A conformal image of the disc, of degree 9

The region is the image of |z| < 1 under f = z + 3z²/16 + z⁵/40 − z⁶/24 + z⁹/72. Bound the lowest eigenvalue λ of the continuum −∇² with a hard wall.

Bounds are rounded outwards (lower ones down, upper ones up). Gaps and percentages come from the printed bounds.

Here f′ = 1 + 3z/8 + z⁴/8 − z⁵/4 + z⁸/8, and 3/8 + 1/8 + 1/4 + 1/8 ≤ 1, so Re f′ > 0 and f is one-to-one. Pulled back to the disc, with z = r exp(iθ), the problem is −∇²ψ = λ|f′|²ψ. The area is π(1 + 9/128 + 1/320 + 1/96 + 1/576) ≤ 1.08560π, so with j = 2.4048255…, Faber–Krahn gives λ ≥ j²/1.08560 ≥ 5.327. The trial state 1 − r² gives λ ≤ 1/(1/6 + 3/512 + 1/13440 + 1/5376 + 1/63360) ≤ 5.787. The torsion function solves −∇²w₁ = |f′|² term by term:

source | term of w₁ | ∫source×w₁/π
1 | (1 − r²)/4 | 0.131405
9r²/64 | 9(1 − r⁴)/1024 | 0.006202
r⁸/64 | (1 − r¹⁰)/6400 | 0.000139
r¹⁰/16 | (1 − r¹²)/2304 | 0.000398
r¹⁶/64 | (1 − r¹⁸)/20736 | 0.000047
3r/4 × cos θ | 3(r − r³)/32 × cos θ | 0.005790
−r⁹/16 × cos θ | −(r − r¹¹)/1920 × cos θ | −0.000069
3r⁵/32 × cos 3θ | 3(r³ − r⁷)/1280 × cos 3θ | 0.000005
−r¹³/16 × cos 3θ | −(r³ − r¹⁵)/3456 × cos 3θ | −0.000001
r⁴/4 × cos 4θ | (r⁴ − r⁶)/80 × cos 4θ | 0.000026
−3r⁶/16 × cos 4θ | −(r⁴ − r⁸)/256 × cos 4θ | −0.000014
r¹²/32 × cos 4θ | (r⁴ − r¹⁴)/5760 × cos 4θ | 0.000001
−r⁵/2 × cos 5θ | −(r⁵ − r⁷)/48 × cos 5θ | 1/8064
3r⁹/32 × cos 7θ | (r⁷ − r¹¹)/768 × cos 7θ | 0.000001
r⁸/4 × cos 8θ | (r⁸ − r¹⁰)/144 × cos 8θ | 0.000010

The last column adds up to m₁ ≤ 0.14407. The disc with the same torsional rigidity πm₁ has a lower level (Kohler-Jobin), so λ ≥ j²/√(8m₁) ≥ 5.3868. Iterate −∇²wₙ₊₁ = |f′|²wₙ exactly, with mₙ = ∫|f′|²wₙ/π and m₀ = area/π. Then wₙ has the energy m₂ₙ₋₁/m₂ₙ, an upper bound, and the variance m₂ₙ₋₂/m₂ₙ − (m₂ₙ₋₁/m₂ₙ)². From below, Payne–Rayner's (∫ψ)² ≥ (4π/λ)∫ψ² gives λ²ⁿ⁺¹ ≥ 4/m₂ₙ, and Temple can use λ₂ ≥ 10.6, twice Faber–Krahn's bound (Krahn–Szegő).

n | m₂ₙ₋₁ | m₂ₙ | variance | Payne–Rayner | Temple | upper | Temple's gap/upper | time so far
1 | 0.14406408 | 0.025640268 | 10.77 | 5.3832 | 3.456 | 5.619 | 38% | 6 ms
2 | 0.0047106820 | 0.00086992379 | 0.151 | 5.4015 | 5.385 | 5.4151 | 0.56% | 50 ms
3 | 0.00016079873 | 2.9727606×10⁻⁵ | 0.0051 | 5.4038 | 5.40808 | 5.409071 | 0.018% | 0.2 s

The best mixtures of the first two, three and four iterates put λ in [5.395, 5.410], [5.408812, 5.408849] and [5.408846, 5.408847]. Against the last upper bound, Faber–Krahn is 1.5% too low, and Kohler-Jobin 0.41%.